Magnetization steps of spins 1 on a triangulated polyhedron with 16 vertices

All 16 sites have spin s = 1. H = Σ J Sᵢ·Sⱼ over 42 bonds:
J = 1 on the path 1–2–…–16, 1–4, 1–6, 1–7, 2–4, 2–6, 3–5, 3–6, 4–7, 4–8, 5–8, 5–10, 5–11, 6–10, 7–9, 7–10, 8–11, 8–15, 9–12, 9–13, 9–15, 10–12, 11–15, 11–16, 12–14, 12–16, 13–15, 14–16
Bound the lowest energy E(S) of each total spin. With M the total Sᶻ, which M are provably the ground state's in H − hM?

Bounds on E(S) are rounded outwards (lower ones down, upper ones up), and the largest ε is rounded up. Gaps, steps and percentages come from the printed numbers.

The polarized state has E(16) = 42×1 = 42. A magnon Σ uᵢS⁻ᵢ lowers this by ε if εuᵢ = Σⱼ J sⱼ(uᵢ − uⱼ). Here Σⱼ J sⱼ is 4 on {1,2,3,13,14,16} and 6 on {4…12,15}, which leads to ε(ε − 6)(ε − 8)(ε² − 9ε + 19)(ε² − 11ε + 27)(ε² − 12ε + 34)(ε³ − 17ε² + 89ε − 142)(ε⁴ − 21ε³ + 149ε² − 394ε + 246) = 0. The largest ε is the top root of ε⁴ − 21ε³ + 149ε² − 394ε + 246, just under 8.7533. With each spin split into 2s spins 1/2, magnons are bosons whose hard cores and SᶻSᶻ repulsion (J > 0) only raise the energy, so E(16 − k) ≥ 42 − 8.7533k, and ε is the saturation field.

For S = 8, split H − 4M into solvable pieces and their symmetry images, whose minima add up to a lower bound. S(A) sums the spins on the sites A. M′ is a piece's own M:
  0.25 S(1,2,4)² − M′ is least at spin 1: 0.25×2 − 1×1 = −0.5 [8 images]
  0.25 S(1,4,7)² − 0.5M′ is least at spin 0: 0.25×0 − 0.5×0 = 0 [8 images]
  0.25 S(4,5,8)² − 0.5M′ is least at spin 0: 0.25×0 − 0.5×0 = 0 [8 images]
  0.25 S(5,8,11)² − M′ is least at spin 1: 0.25×2 − 1×1 = −0.5; likewise S(5,10,11)², S(7,8,9)² and S(7,9,10)²
Bonds in several pieces get their full J: 2×0.5 = 1 on 1–2, 1–4, 1–7, 2–4, 4–5, 4–8, 5–8, 5–11 (and bonds equivalent by symmetry). The pieces' fields total 2×1 + 2×0.5 = 3 on 1, 3, 13, 16; 4×1 = 4 on 2, 14; 2×1 + 4×0.5 = 4 on 4…12, 15. The field missing on single spins costs at most 4×1×1 = 4. Subtract the squares' s(s+1) terms, 42. The sum is −8×0.5 − 4×0.5 − 4 − 42 = −52, so at M = S, E(S) ≥ −52 + 4S.

A moment bound minimizes ⟨H⟩ requiring only ⟨O†O⟩ ≥ 0 for spin polynomials O of a given degree, and that S² acts as S(S+1) in the moments used. From degree 2 it also uses two facts about a sector's lowest state: ⟨[H, Sᵢ·Sⱼ×Sₖ]⟩ = 0, and ⟨[O, [H, O]]⟩ ≥ 0 for O = Σ c Sᵢ·Sⱼ. At S = 8 the sizes are 30 (<0.1 s) and 1218 (3 s) moments. Certified bounds on E(S), with the pieces retuned for each S:
S | multiplets | magnons ≥ | pieces ≥ | degree 1 ≥ | degree 2 ≥ | trial ≤
15 | 15 | 33.246 | 33.000 | 11.493 | 32.997 | 33.247
14 | 120 | 24.493 | 24.000 | 3.793 | 24.632 | 24.943
13 | 664 | 15.740 | 15.000 | −3.303 | 16.890 | 17.296
12 | 2820 | 6.986 | 6.058 | −9.783 | 9.760 | 10.201
11 | 9708 | −1.767 | −1.000 | −15.633 | 3.231 | 3.725
10 | 28,000 | −10.520 | −7.922 | −20.839 | −2.702 | −2.192
9 | 69,120 | −19.274 | −14.000 | −25.399 | −8.036 | −7.493
8 | 148,122 | −28.027 | −19.873 | −29.339 | −12.739 | −12.215
7 | 278,070 | −36.780 | −24.000 | −32.699 | −16.717 | −16.140
6 | 459,576 | −45.533 | −28.000 | −35.517 | −19.990 | −19.352
5 | 669,240 | −54.287 | −32.000 | −37.820 | −22.656 | −21.950
4 | 854,880 | −63.040 | −35.546 | −39.622 | −24.780 | −24.022
3 | 945,504 | −71.793 | −38.000 | −40.925 | −26.392 | −25.619
2 | 877,320 | −80.547 | −40.000 | −41.724 | −27.491 | −26.721
1 | 625,992 | −89.300 | −42.000 | −42.001 | −28.068 | −27.291
0 | 227,475 | −98.053 | −42.000 | −41.477 | −28.103 | −27.375

Relative to the spectrum's width, about 42 + 27.375 = 69.375, the worst gaps to the trial energies are 102% for magnons (at S = 0), 21% for pieces (at S = 1), 31% for degree 1 (at S = 15) and 1.1% for degree 2 (at S = 1).

M = S is lowest wherever its trial energy − hS is below the lower bound − hS′ of every other spin S′. That proves these steps below saturation:
  M = 14 between h = 24.943 − 16.89 = 8.053 and 33.246 − 24.943 = 8.303
  M = 15 between h = 33.247 − 24.632 = 8.615 and 42 − 33.247 = 8.753
The widest of these, at 7/8 of the full M, spans 2.9% of the saturation field. The table leaves M = 0, 1, 2, 3, 4, 5, 6, 7, 8, 9, 10, 11, 12 and 13 undecided.